A quantum dot of twelve unit cubes in two layers

Layer 1:
A B ·
C D E
F G ·

Layer 2:
· · ·
H I J
K L ·

Layers are stacked along z, with x to the right and y up the page. Bound the lowest eigenvalue λ of the continuum −∇² in the union of A to L, with ψ = 0 on its surface. Which shared faces matter most to the lower bound?

Bounds are rounded outwards (lower ones down, upper ones up). Gaps and losses come from the printed bounds.

Enlarging the dot lowers λ, so the enclosing 3×3×2 box gives λ ≥ π²(1/9 + 1/9 + 1/4) ≥ 4.660. The ball of the same volume 12, with a radius just under 1.4203, lies lower too (Faber–Krahn), so λ ≥ π²/1.4203² ≥ 4.892. Along a wall-to-wall chord of length ℓ, the kinetic energy is at least π²/ℓ² per unit probability. Summed over the axis-parallel chords through a point, 1/ℓ² is 1/9 + 1/9 + 1/4 = 17/36 in C and D; 1/9 + 1/4 + 1/4 = 11/18 in F, G, H and I; 1/4 + 1/4 + 1/4 = 3/4 in K and L; 1/9 + 1/4 + 1 = 49/36 in A, B, E and J. So λ ≥ 17π²/36 ≥ 4.660.

A plane section, which costs at least its own lowest level (certified separately), can replace two of the chords. Each cube then pays for its section and for the chord normal to it.

normal | sections and their lower bounds | a cheapest cube | λ ≥
x | ACFHK, BDGIL 4.69; EJ 12.33 | C: 4.69 + π²/9 | 5.78
y | CDEHIJ 3.56; FGKL 4.93; AB 12.33 | C: 3.56 + π²/9 | 4.65
z | ABCDEFG 3.26; HIJKL 4.69 | C: 3.26 + π²/4 | 5.72

The inscribed 2×2×2 box CDFGHIKL gives λ ≤ 3π²/4 ≤ 7.403. A better trial state mixes the normalized ground states of three boxes, each extended by zero: u₁ on CDFGHIKL (2×2×2, level 7.403), u₂ on ABCDFG (2×3×1, level 13.44) and u₃ on CDEHIJ (3×1×2, level 13.44). Where they overlap, (∫uᵢuⱼ, ∫∇uᵢ·∇uⱼ) is (0.486, 2.94) for u₁u₂ and u₁u₃; (0.348, 1.63) for u₂u₃. These are rounded to the safe side, and ψ = 10u₁ + u₂ + u₃ has ∫ψ² ≥ 122.136 and ∫|∇ψ|² ≤ 888.04, so λ ≤ 7.271.

Hersch's method gives each shared face its own number p, and adds p∫ψ² over that face to the energy on one side and −p∫ψ² on the other, which changes nothing in total. Each cube then separates into intervals with these Robin coefficients at their ends (∞ at walls), and λ is at least the lowest cube's level. The table gives each interval's two coefficients and its ground state, with rounded constants and coordinates measured within the cube, and adds up the exact levels, each rounded down.

cube | x ends: ground state | y | z | level ≥
A | (∞, −0.4): sin(1.26x) | (−2.2, ∞): sinh(2.14(1−y)) | (∞, ∞): sin(πz) | 1.59 − 4.58 + 9.86 = 6.87
B | (0.4, ∞): sin(1.79(1−x)) | (−2.5, ∞): sinh(2.46(1−y)) | (∞, ∞): sin(πz) | 3.20 − 6.08 + 9.86 = 6.98
C | (∞, −0.2): sin(1.43x) | (0.1, 2.2): sin(1.17(1−y) + 0.49) | (∞, 0.4): sin(1.79z) | 2.05 + 1.36 + 3.20 = 6.61
D | (0.2, 2.5): sin(1.26(1−x) + 0.47) | (0.5, 2.5): sin(1.40(1−y) + 0.51) | (∞, 0.3): sin(1.74z) | 1.58 + 1.96 + 3.03 = 6.57
E | (−2.5, ∞): sinh(2.46(1−x)) | (∞, ∞): sin(πy) | (∞, 0.2): sin(1.69z) | −6.08 + 9.86 + 2.85 = 6.63
F | (∞, −0.2): sin(1.43x) | (∞, −0.1): sin(1.50y) | (∞, −0.1): sin(1.50z) | 2.05 + 2.26 + 2.26 = 6.57
G | (0.2, ∞): sin(1.69(1−x)) | (∞, −0.5): sin(1.17y) | (∞, 0): sin(πz/2) | 2.85 + 1.35 + 2.46 = 6.66
H | (∞, −0.1): sin(1.50x) | (0.2, ∞): sin(1.69(1−y)) | (−0.4, ∞): sin(1.26(1−z)) | 2.26 + 2.85 + 1.59 = 6.70
I | (0.1, 2.3): sin(1.18(1−x) + 0.47) | (0.5, ∞): sin(1.84(1−y)) | (−0.3, ∞): sin(1.35(1−z)) | 1.39 + 3.37 + 1.82 = 6.58
J | (−2.3, ∞): sinh(2.25(1−x)) | (∞, ∞): sin(πy) | (−0.2, ∞): sin(1.43(1−z)) | −5.06 + 9.86 + 2.05 = 6.85
K | (∞, −0.2): sin(1.43x) | (∞, −0.2): sin(1.43y) | (0.1, ∞): sin(1.63(1−z)) | 2.05 + 2.05 + 2.66 = 6.76
L | (0.2, ∞): sin(1.69(1−x)) | (∞, −0.5): sin(1.17y) | (0, ∞): cos(πz/2) | 2.85 + 1.35 + 2.46 = 6.66

Hence λ ≥ 6.57, set by D and F, which beats the planes' 5.78. Subdividing tightens this. Each row below uses the optimal p on its grid for the lower bound, and Rayleigh–Ritz with piecewise triquadratic functions for the upper one. Graded parts grow as 1:3:5 from both ends.

parts per side | numbers p | functions | lower | upper | gap/upper | time
1 | 18 | 39 | 6.65 | 7.02 | 5.3% | 10 ms
2 equal | 216 | 511 | 6.74 | 6.94 | 2.9% | 40 ms
4 equal | 2016 | 5055 | 6.824 | 6.917 | 1.3% | 0.5 s
4 graded | 2016 | 5055 | 6.848 | 6.911 | 0.91% | 0.5 s
6 graded | 7128 | 18239 | 6.875 | 6.907 | 0.46% | 4.5 s

The undivided cubes give 6.650 with optimal p. Here one face at a time is held at p = 0, a plain Neumann cut, and the others are re-optimized.

face | size of its best p | λ ≥ | loss
B–D | 2.57 | 6.292 | 0.358
D–E | 2.50 | 6.338 | 0.312
I–J | 2.34 | 6.437 | 0.213
A–C | 2.25 | 6.476 | 0.174
I–L | 0.53 | 6.578 | 0.072
D–G | 0.49 | 6.591 | 0.059
D–I | 0.35 | 6.599 | 0.051
C–H | 0.35 | 6.622 | 0.028
C–D | 0.18 | 6.640 | 0.010
K–L | 0.20 | 6.643 | 0.007
F–G | 0.20 | 6.644 | 0.006
H–I | 0.17 | 6.645 | 0.005
H–K | 0.18 | 6.645 | 0.005
C–F | 0.14 | 6.647 | 0.003

No other face costs more than the last row.